Partition function of an Ising spin glass on a preferential-attachment graph

Spins σ = ±1 on sites a to l have H = −ΣJσσ′ over 20 bonds.
J = 1: ac, aj, bg, cf, de, dg, dh, ik
J = −1: ai, bc, bd, cd, ce, ci, cj, ck, df, dl, gh, il
Bound ln Z at kT = 1.

Bounds are rounded outwards (lower ones down, upper ones up), and the gaps between them come from the printed numbers.

As a trial state, keep only the tree ai, bc, bg, cd, ce, cf, ci, cj, dl, gh, ik. Correlations multiply along it, with t = tanh(1) = 0.7616, so the other bonds' J⟨σσ⟩ are: ac via i, t²; aj via ic, −t³; bd via c, −t²; ck via i, t²; de via c, t²; df via c, t²; dg via cb, t³; dh via cbg, −t⁴; il via cd, t³. Gibbs–Bogoliubov adds (3t² + t³ − t⁴)/T to 12 ln 2 + 11 ln cosh(1), so ln Z ≥ 14.934. Retuning the tree's correlations gives 16.449, with cj moving most, to −0.04.

If a random tree contains each bond with probability ρ, then H is the mean of tree models with couplings J/ρ, and convexity bounds ln Z from above. With the two trees
ac, bc, bd, cf, cj, ck, de, dg, dl, gh, ik
ai, aj, bg, cd, ce, ci, df, dg, dh, ik, il
equally likely, ln Z ≤ 12 ln 2 + 9 ln cosh(2) + 2 ln cosh(1) ≤ 21.111. Over all 8,164 spanning trees, ρ is the effective resistance: it runs from 52/157 on cd to about 0.65 on dl. The unrounded values give 21.022.

Any n sites can hold Σρ ≤ n − 1, and within that limit the best ρ evens out |J|/ρ. Taking the densest part each time, and then contracting it, gives the bonds among b, c, d, e, f, g, h, with Σ|J| = 11 for six tree bonds; then the rest, with Σ|J| = 9 for five tree bonds. So ln Z ≤ 12 ln 2 + 6 ln cosh(11/6) + 5 ln cosh(9/5) ≤ 20.980, whatever the signs.

Splitting Z by the relative signs of some spins merges them into one, which feels the sum of their fields. Each line bounds one branch's ln Z with its own best ρ, after any constant ΣJσσ′/T among the merged spins.
b = d: field −2c + e − f + 2g + h − l; −1 + 11 ln 2 + 5 ln cosh(2) + 5 ln cosh(9/5) ≤ 18.919
b = −d: field −e + f − h + l; 1 + 11 ln 2 + 4 ln cosh(7/4) + 4 ln cosh(3/2) + 2 ln cosh(1) ≤ 17.261
b = d = g: field −2c + e − f − l; 1 + 10 ln 2 + 3 ln cosh(2) + 5 ln cosh(9/5) ≤ 17.576
b = d = −g: field −2c + e − f + 2h − l; −3 + 10 ln 2 + 4 ln cosh(2) + 5 ln cosh(9/5) ≤ 14.901
b = −d = g: field −e + f − 2h + l; 1 + 10 ln 2 + ln cosh(2) + 4 ln cosh(7/4) + 4 ln cosh(3/2) ≤ 17.025
b = −d = −g: field −e + f + l; 1 + 10 ln 2 + 4 ln cosh(7/4) + 4 ln cosh(3/2) ≤ 15.700
b = d = g = c: field a − i − j − k − l; −1 + 9 ln 2 + 5 ln cosh(9/5) ≤ 10.9074
b = d = g = −c: field −a + 2e − 2f + i + j + k − l; 3 + 9 ln 2 + 2 ln cosh(2) + 5 ln cosh(9/5) ≤ 17.5574
b = d = −g = c: field a + 2h − i − j − k − l; −5 + 9 ln 2 + ln cosh(2) + 5 ln cosh(9/5) ≤ 8.2324
b = d = −g = −c: field −a + 2e − 2f + 2h + i + j + k − l; −1 + 9 ln 2 + 3 ln cosh(2) + 5 ln cosh(9/5) ≤ 14.8824
b = −d = g = c: field a − 2e + 2f − 2h − i − j − k + l; 1 + 9 ln 2 + 3 ln cosh(2) + 5 ln cosh(9/5) ≤ 16.8824
b = −d = g = −c: field −a − 2h + i + j + k + l; 1 + 9 ln 2 + ln cosh(2) + 5 ln cosh(9/5) ≤ 14.2324
b = −d = −g = c: field a − 2e + 2f − i − j − k + l; 1 + 9 ln 2 + 2 ln cosh(2) + 5 ln cosh(9/5) ≤ 15.5574
b = −d = −g = −c: field −a + i + j + k + l; 1 + 9 ln 2 + 5 ln cosh(9/5) ≤ 12.9074
The table sums Z over these branches and those of further splits, giving each its own retuned tree for the lower bound. The spins are picked greedily for the upper bound, in an untimed search. Gaps are relative to ln Z − 12 ln 2, which by enumeration is 8.453.
spins merged | ln Z ≥ | ln Z ≤ | gap | time
bd | 16.675 | 19.094 | 29% | 0.07 s
bdg | 16.710 | 18.163 | 17% | 0.1 s
bdgc | 16.717 | 18.123 | 17% | 0.2 s
bdgca | 16.766 | 16.813 | 0.56% | 0.3 s
bdgcai | 16.770 | 16.771 | 0.012% | 0.06 s

Of eight rings of 3 bonds, acj, bcd, bdg and dgh are frustrated; of eight rings of 4 bonds, aicj, bced and bcfd are frustrated. Enumeration gives the levels −14 (×12), −12 (×18), −10 (×58), −8 (×140), … and ln Z = 16.771. Bethe's choice ρ = 1 gives 16.993, which the bounds already show to be too high. At other temperatures, without branching, ln Z is bounded as follows.
T | tree ≥ | exact | reweighted ≤
4 | 8.74 | 8.94 | 9.42
2 | 10.47 | 10.80 | 12.35
1/2 | 30.12 | 30.51 | 40.71
1/4 | 58.08 | 58.49 | 80.70